Ranking 4 shapes of H₆⁵⁺

Shape I: Sites 1–6 are fixed at (0,2,0), (1,1,1), (2,0,0), (2,2,0), (2,2,2) and (3,3,1), in units of 1.1/√3.
Shape II: Sites 1–6 are fixed at (0,2,1), (1,1,0), (1,3,0), (2,0,1), (2,2,1) and (3,3,2), in units of 1.1/√3.
Shape III: Sites 1–6 are fixed at (0,1,1), (1,0,0), (2,1,1), (3,2,0), (3,4,0) and (4,3,1), in units of 1.1/√3.
Shape IV: Sites 1–6 are fixed at (0,0,1), (0,2,1), (1,1,0), (1,1,2), (2,0,1) and (2,2,3), in units of 1.1/√3.
Each site holds a proton. An electron in ℝ³ has H = −½Δ − Σ Zᵢ/rᵢ in atomic units, Zᵢ being the 6 charges and rᵢ its distances to them. How do I, II, III and IV rank by the ground energy E, and by E + U with the nuclear repulsion U?

Bounds are rounded outwards (lower ones down, upper ones up). Differences and the percentage come from the printed bounds.

First, each one's point group, its repulsion, and the upper bound from an atomic orbital exp(−Zᵢrᵢ) on the best site:
I (Cs): U = 6/1.1 + 3/√(4.84/3) + 4/√(9.68/3) + 2/√(13.31/3) is in [10.9927, 10.9928]. Site 4 feels the potential 2/1.1 + 3/1.27 ≈ 4.18, and gives E ≤ −3.83.
II (C₁): U = 6/1.1 + 3/√(4.84/3) + 2/√(9.68/3) + 3/√(13.31/3) + 1/2.2 is in [10.8086, 10.8087]. Site 5 feels the potential 3/1.1 + 2/1.27 ≈ 4.30, and gives E ≤ −3.88.
III (C₂): U = 5/1.1 + 2/√(4.84/3) + 2/√(9.68/3) + 2/√(13.31/3) + 2/√(22.99/3) + 2/√(24.2/3) is in [9.6096, 9.6097]. Site 3 feels the potential 2/1.1 + 1/1.27 + 1/1.80 + 1/2.11 ≈ 3.64, and gives E ≤ −3.50.
IV (Cs): U = 7/1.1 + 3/√(4.84/3) + 3/√(9.68/3) + 1/√(13.31/3) + 1/2.2 is in [11.3249, 11.3250]. Site 4 feels the potential 4/1.1 + 1/1.27 ≈ 4.42, and gives E ≤ −3.93.

By Lieb's monotonicity theorem, E can't fall if none of the 15 distances shrinks. No matching of equal nuclei does that for any two of I, II, III and IV.

Write E = −k²/2. Relative to −½Δ + k²/2, each k/rᵢ has the eigenvalue 1/n on the nth shell of Sturmians (hydrogen orbitals with exponent k) about its site. Raising these to 1/(N+1) past shell N can only strengthen the attraction, and dropping them only weaken it, so finite matrices enclose E (Birman–Schwinger). The table has these enclosures, and how many of the 6 pairs they order.
N | I | II | III | IV | by E | by E+U | time
2 | [−5.01, −3.63] | [−5.01, −3.57] | [−4.66, −2.98] | [−5.14, −3.79] | 0 | 0 | 0.1 s
4 | [−4.788, −4.716] | [−4.75, −4.64] | [−4.20, −3.99] | [−4.918, −4.826] | 5 | 6 | 0.2 s
6 | [−4.775, −4.755] | [−4.730, −4.708] | [−4.164, −4.126] | [−4.904, −4.884] | 6 | 6 | 0.5 s
8 | [−4.7703, −4.7613] | [−4.7257, −4.7162] | [−4.158, −4.144] | [−4.9000, −4.8911] | 6 | 6 | 1.9 s

With the best bounds above, the differences in E are I − IV in [0.120, 0.139], II − I in [0.035, 0.055] and III − II in [0.558, 0.582]. So IV < I < II < III. The widest enclosure is 1.9% of the least difference between IV and III, 0.7331. The single orbitals wrongly put II below I. The differences in E + U are II − III in [0.617, 0.641], I − II in [0.129, 0.149] and IV − I in [0.193, 0.212]. So III < II < I < IV.